23 + 2 + 3 unequal charges on the sphere S² with the Gaussian core exp(−3r²)

28 classical particles lie on the unit sphere in ℝ³: 23 of kind A with charge q = 1, 2 of kind B with charge q = 2 and 3 of kind C with charge q = 10. A pair at chord distance r has the energy qq′ times exp(−3r²). Enclose the lowest total energy E₀.

Bounds are rounded outwards (lower ones down, upper ones up). Unless stated otherwise, gaps come from the printed bounds.

With t = x·y = 1 − r²/2, two unit charges have f(t) = exp(6t − 6). The zonal polynomials of S² are P₁ = t, P₂ = (3t² − 1)/2, P₃ = (5t³ − 3t)/2, P₄ = (35t⁴ − 30t² + 3)/8, … By the addition theorem, Σ_ij z_i z_j P_k(t_ij) ≥ 0 for any weights z.

First take z = q. Then any h = Σ c_k P_k ≤ f with c₁, c₂, … ≥ 0 gives E₀ ≥ [3249c₀ − 331h(1)]/2, as Σq = 57 and Σq² = 331. That is the Delsarte–Yudin problem for M = 3249/331 ≈ 9.816 equal particles. If their low multipoles vanished, a particle's partners would have Σ t^j = M⟨t^j⟩ − 1, with the uniform average ⟨t^j⟩, that is −1, 2.2719, −1, 0.9631, −1, … The best h of degree m touches f at the nodes t of their Gauss or Radau rule, with weights w, and proves 165.5 Σ w f. The table uses the unrounded t and w.
m | t (w) | f(t) | lower bound
1 | −0.113 (8.82) | 0.001255 | 1.8
2 | −1 (2.09), 0.163 (6.72) | 6.144×10⁻⁶, 0.006581 | 7.3
3 | −0.670 (3.89), 0.326 (4.93) | 4.444×10⁻⁵, 0.01756 | 14.3
4 | −1 (0.49), −0.576 (3.68), 0.347 (4.64) | 6.144×10⁻⁶, 7.816×10⁻⁵, 0.01990 | 15.3

A single h touches f at the same t for all pairs, whatever their charges. Instead give pairs of the kinds a and b their own h_ab = c_ab + Σ G_k[a, b] P_k ≤ f. If the matrices G_k are positive semidefinite, each multipole term T_k = ½ Σ_ij q_i q_j G_k[a_i, a_j] P_k(t_ij) is nonnegative, and E is a constant plus Σ_pairs qq′(f − h_ab) + Σ T_k. A certificate of degree 3, checked in interval arithmetic, is
h_AA = 0.03945 + 0.1431 P₁ + 0.1424 P₂ + 0.112 P₃
h_AB = 0.03948 + 0.1297 P₁ + 0.1294 P₂ + 0.0921 P₃
h_AC = 0.02879 + 0.0717 P₁ + 0.064 P₂ + 0.0321 P₃
h_BB = 0.0385 + 0.1178 P₁ + 0.1177 P₂ + 0.0759 P₃
h_BC = 0.02675 + 0.065 P₁ + 0.0582 P₂ + 0.0265 P₃
h_CC = 0.01613 + 0.036 P₁ + 0.0288 P₂ + 0.0093 P₃
The G_k pass an exact positivity test, with determinants 2.6×10⁻⁹, 3.2×10⁻¹⁰, 6.4×10⁻¹⁰. The constant is qq′c_ab for each pair, less ½q² Σ_k G_k[a, a] for each particle:
E₀ ≥ 253 × 0.03945 + 92 × 0.03948 + 690 × 0.02879 + 4 × 0.0385 + 120 × 0.02675 + 300 × 0.01613 − 11.5 × 0.3975 − 4 × 0.3114 − 150 × 0.0741 = 24.74926.

Semidefinite programs give the best certificates. The middle columns are the dual optimum's nearest shell with at least 0.05 partners, as t (partners), and are uncertified.
degree | A around A | A around B | A around C | B around B | B around C | C around C | lower bound | seconds
1 | 0.021 (22) | 0.0004 (23) | −0.1 (23) | −0.02 (1) | −0.12 (2) | −0.22 (2) | 2.2 | 0.06
2 | 0.354 (17.45) | 0.325 (17.79) | 0.182 (15.83) | 0.296 (1) | 0.155 (1.39) | 0.015 (2) | 10.3 | 0.09
3 | 0.594 (12.39) | 0.558 (10.66) | 0.347 (10.74) | 0.524 (1) | 0.32 (1.17) | 0.15 (1.63) | 24.8 | 0.1
6 | 0.795 (6.66) | 0.728 (6.01) | 0.424 (5.98) | −0.058 (0.58) | 0.409 (1.14) | 0.22 (2) | 38.65 | 0.2
9 | 0.857 (4.27) | 0.75 (4.17) | 0.418 (4.64) | −0.554 (1) | 0.419 (1.52) | 0.241 (2) | 39.740 | 0.4
15 | 0.901 (1.62) | 0.754 (3.53) | 0.417 (4.65) | 0.746 (0.29) | 0.42 (1.51) | 0.242 (2) | 39.758 | 0.8
24 | 0.87 (3.18) | 0.753 (3.53) | 0.417 (4.65) | 0.747 (0.29) | 0.42 (1.51) | 0.242 (2) | 39.758 | 1.2

The best of 800 numerical descents (point group Cs) has its nearest pairs in these ranges (up to four in a row).
pairs | t (partners) | energy of all such pairs
A around A | 0.95 to −0.58 (20.17), −0.65 to −0.76 (0.87), −0.83 to −0.96 (0.96) | 25.071
A around B | 0.81 to 0.8 (2), 0.71 (1), 0.59 to 0.54 (2), 0.36 to 0.33 (2) | 4.061
A around C | 0.49 to 0.42 (4.67), 0.08 (0.67), −0.12 to −0.22 (5.33), −0.34 (0.67) | 5.240
B around B | −0.51 (1) | 0.0005
B around C | 0.45 to 0.43 (1.33), −0.63 (0.67) | 2.821
C around C | 0.23 to 0.22 (2) | 2.801
So 39.758 ≤ E₀ ≤ 39.995. Relative to the upper bound, the gap is 62% with a single h of degree 4, and with matrices 94% at degree 1, 74% at 2, 38% at 3, 3.4% at 6, 0.64% at 9, 0.59% at 15 and 0.59% at 24.

From unrounded values, the last gap comes from T₇ (23%), f − h on AC pairs (19%), T₈ (16%), T₃ (10%) and other terms, each no larger (32% in all). In the degree-24 certificate, the top eigenvectors of G₁, G₂, …, times the charges, weight a C 4.98, 4.22, 3.01, 1.3, −0.62, −2.07, −1.86, 0.49 times as much as an A, against the charge ratio 10.